Frustrating spins 1 on a triangular cupola

All 9 sites have spin s = 1. H = Σ J Sᵢ·Sⱼ over 15 bonds:
J = 4 on 1–6, 2–3, 4–5
J = 3 on 1–2, 2–7, 3–4, 4–8, 5–6, 6–9
J = x on 1–7, 3–8, 5–9, 7–8, 7–9, 8–9
As x rises from 0, bound the first point x* at which the ground state's total spin changes.

Bounds are rounded outwards (lower ones down, upper ones up), and the intercepts and slopes of the states' lines are rounded up. Percentages come from the printed bounds.

Write H = A + xB. For x ≤ 0, Lieb–Mattis applies to the sublattices {1,3,5,7,8,9} and {2,4,6}, of spins 6×1 = 6 and 3×1 = 3, so S = 3. Let E be the lowest energy with S = 3, and F that of the other 9 sectors. Certified diagonalization (0.4 s) gives, at x = 0:
S | multiplets | energy ≥ | slope ⟨B⟩ ≤
0 | 232 | −32.631 | −2.624
1 | 603 | −34.848 | −0.990
2 | 750 | −37.018 | 1.519
3 | 672 | −38.980 | 5.311
4 | 468 | −31.995 | 5.439
5 | 258 | −23.345 | 5.497
6 | 111 | −12.925 | 5.539
The 3 sectors left out have energy ≥ −0.550.

Split B into solvable pieces, with S(…) summing spins:
  S₇·S(1,8) ≥ −1×(2 + 1) = −3; likewise S₈·S(3,9) and S₉·S(5,7)
So B ≥ −3×3 = −9. By Weyl, F ≥ −37.018 − 9x while E's state at x = 0 gives E ≤ −38.979 + 5.311x, so x* ≥ 1.961/14.311 ≥ 0.137.

E and F are concave, so they lie above their chords and below their states' lines ⟨A⟩ + x⟨B⟩. The spin holds while one of E's lines is under F's chords, and has changed once one of F's lines is under E's chords. A coarse scan first finds the spin changed at x = 1.5, so start there.
x = 1.5: E ≥ −31.824 with line −37.459 + 3.757x, and F ≥ −37.912 (S = 0) with line −31.812 − 4.066x.
  −38.979 + 5.311x minus F's chord is −1.961 at 0 and 6.8995 at 1.5, so x* ≥ 1.5×1.961/8.8605 ≥ 0.33.
  S = 2's line from x = 0, −37.017 + 1.519x, minus E's chord is 1.963 at 0 and −2.9145 at 1.5, so x* ≤ 1.5×1.963/4.8775 ≤ 0.61.
x = 0.5: E ≥ −36.382 with line −38.912 + 5.064x, and F ≥ −36.36 (S = 2) with line −36.922 + 1.126x.
  [0, 0.5] is safe: at worst, at 0.5, −36.380 < −36.360.
  −38.912 + 5.064x minus F's chord is −0.02 at 0.5 and 6.596 at 1.5, so x* ≥ 0.5 + 1×0.02/6.616 ≥ 0.5030.
  −36.922 + 1.126x minus E's chord is 0.023 at 0.5 and −3.409 at 1.5, so x* ≤ 0.5 + 1×0.023/3.432 ≤ 0.5068.
x = 0.509: E ≥ −36.3356 with line −38.9099 + 5.0578x, and F ≥ −36.3494 (S = 2) with line −36.9186 + 1.1185x.
  −38.9099 + 5.0578x minus F's chord is −0.021 at 0.5 and 0.0139202 at 0.509, so x* ≥ 0.5 + 0.009×0.021/0.0349202 ≥ 0.5054.
  −36.9186 + 1.1185x minus E's chord is 0.02265 at 0.5 and −0.0136835 at 0.509, so x* ≤ 0.5 + 0.009×0.02265/0.0363335 ≤ 0.5057.

So 0.5054 ≤ x* ≤ 0.5057. The width is 0.059% of the lower end, and Weyl's bound reached 27% of that end. To first order in x, S = 2 would cross at (−37.018 + 38.98)/(5.311 − 1.519) ≈ 0.517. Classical spins start to cant near 0.472. Further diagonalization finds a ground state with S = 2 at x = 0.507; S = 0 at x = 1.5, 3, 4.5, 6, 9, 15 and 30.